Dicke model of 4 + 5 qubits

Qubits with Pauli matrices X, Y, Z form groups of N = 4 and 5, and Σₛ sums over group s. They couple to an untruncated mode through q = a + a† and yₛ = ΣₛXᵢ/√Nₛ. In units of a's quantum,
H = a†a + 0.125Σ₁Zᵢ + 2Σ₂Zᵢ + 0.5qy₁ + 0.6qy₂.
Enclose the ground energy E over all spin sectors, and ⟨q²⟩.

Bounds are rounded outwards (lower ones down, upper ones up), and product states' energies are rounded up. Gaps come from the printed numbers.

With |A|² = A†A, a†a = |a − a†|²/4 + q²/4 − 1/2, so the commuting coordinates x = (q, y₁, y₂) have the potential xᵀKx/4, with K = [1, 1, 1.2; 1, 0, 0; 1.2, 0, 0]. The qubits' splittings are Δ = 0.25, 4. If each group were an oscillator (Holstein–Primakoff), the squared frequencies would be the eigenvalues of diag(1, 0.25, 4)(K + diag(0, 0.25, 4)), so z³ − 17.0625z² + 11.0525z + 3.36 = 0 and z ≈ −0.225, 0.912, 16.4. A negative root means that ⟨X⟩ = 0 is unstable at large N, so there is no estimate. A product state with ⟨X⟩ = 0.986, 0.369, and each mode in its best Gaussian state, gives E ≤ −11.5712. Ritz's method on 930 permutation-symmetric states about ⟨X⟩ = 0 gives E ≤ −11.6402, a gain of C ≈ 0.0690.

From below, subtract |A|²/4 for one operator A on each mode and each qubit, as if the ground state were a Gaussian in x.
For a: A = (a − a†) + 0.878q + 1.204y₁ + 0.263y₂. Its commutator leaves (0.878 − 1)/2 = −0.061.
For a qubit of group 1: A = −icY + 1.224(X − y₁/√4) + (0.086q + 0.15y₁ − 0.006y₂)/√4. Its own X has the weight 1.224 + (0.15 − 1.224)/4 = 0.9555, so c = 0.25/0.9555 ≈ 0.26164 makes the commutator supply 0.125Z. In the sum over the group, Σ(X − y/√N)² = N − y² and its cross terms cancel, so the group costs 4(c² + 1.224²)/4 ≤ 1.5667.
For a qubit of group 2: A = −icY + 2.083(X − y₂/√5) + (0.469q − 0.153y₁ + 2.065y₂)/√5. Its own X has the weight 2.083 + (2.065 − 2.083)/5 = 2.0794, so c = 4/2.0794 ≈ 1.92363, and the cost is 5(c² + 2.083²)/4 ≤ 10.0491.
Let W's rows be the linear forms in x that end each A. What is left of K is
K + diag(0, 1.224², 2.083²) − WᵀW = [0.001759, 0.001745, 0.001117; 0.001745, 0.002651, 0.000193; 0.001117, 0.000193, 0.005459].
That is positive semidefinite, with the nonzero pivots 0.0018, 9.2e-4, 0.0038, so E ≥ −0.061 − 1.5667 − 10.0491 = −11.6768.

With more digits, and with parts of W left out:
restriction | lower bound | gap/C | time
no x in the mode's A (adiabatic) | −12.072 | 6.3 | 10 ms
W diagonal | −13.324 | 24 | 9 ms
no q in the qubits' A | −11.943 | 4.4 | 10 ms
no y in the mode's A | −12.044 | 5.9 | 10 ms
no restriction | −11.6741 | 0.49 | 10 ms

Re-optimized squares give H + 0.05q² ≥ −11.2883 and H − 0.01q² ≥ −11.7772. Subtracting E ≤ −11.6402 and dividing shows 7.038 ≤ ⟨q²⟩ ≤ 13.7 in the ground state, where a's vacuum has 1.

With one thing changed, and C taken afresh in each row:
change | product state's ⟨X⟩ | its energy | oscillator estimate | E | gap/C
mode–qubit couplings × 0.25 | 0, 0 | −10.500000 | −10.518382 | [−10.518084, −10.518057] | 0.0015
× 0.5 | 0.415, 0.031 | −10.5022 | unstable | [−10.5938, −10.5914] | 0.027
× 0.75 | 0.935, 0.174 | −10.792 | unstable | [−10.891, −10.862] | 0.41
× 1.5 | 0.999, 0.776 | −15.694 | unstable | [−15.816, −15.743] | 1.5
× 2 | 1, 0.923 | −23.888 | unstable | [−24.007, −23.915] | 3.4
each N × 4 | 0.986, 0.369 | −46.284 | unstable | [−46.381, −46.352] | 0.43
each N × 20 | 0.986, 0.369 | −231.424 | unstable | [−231.519, −231.492] | 0.40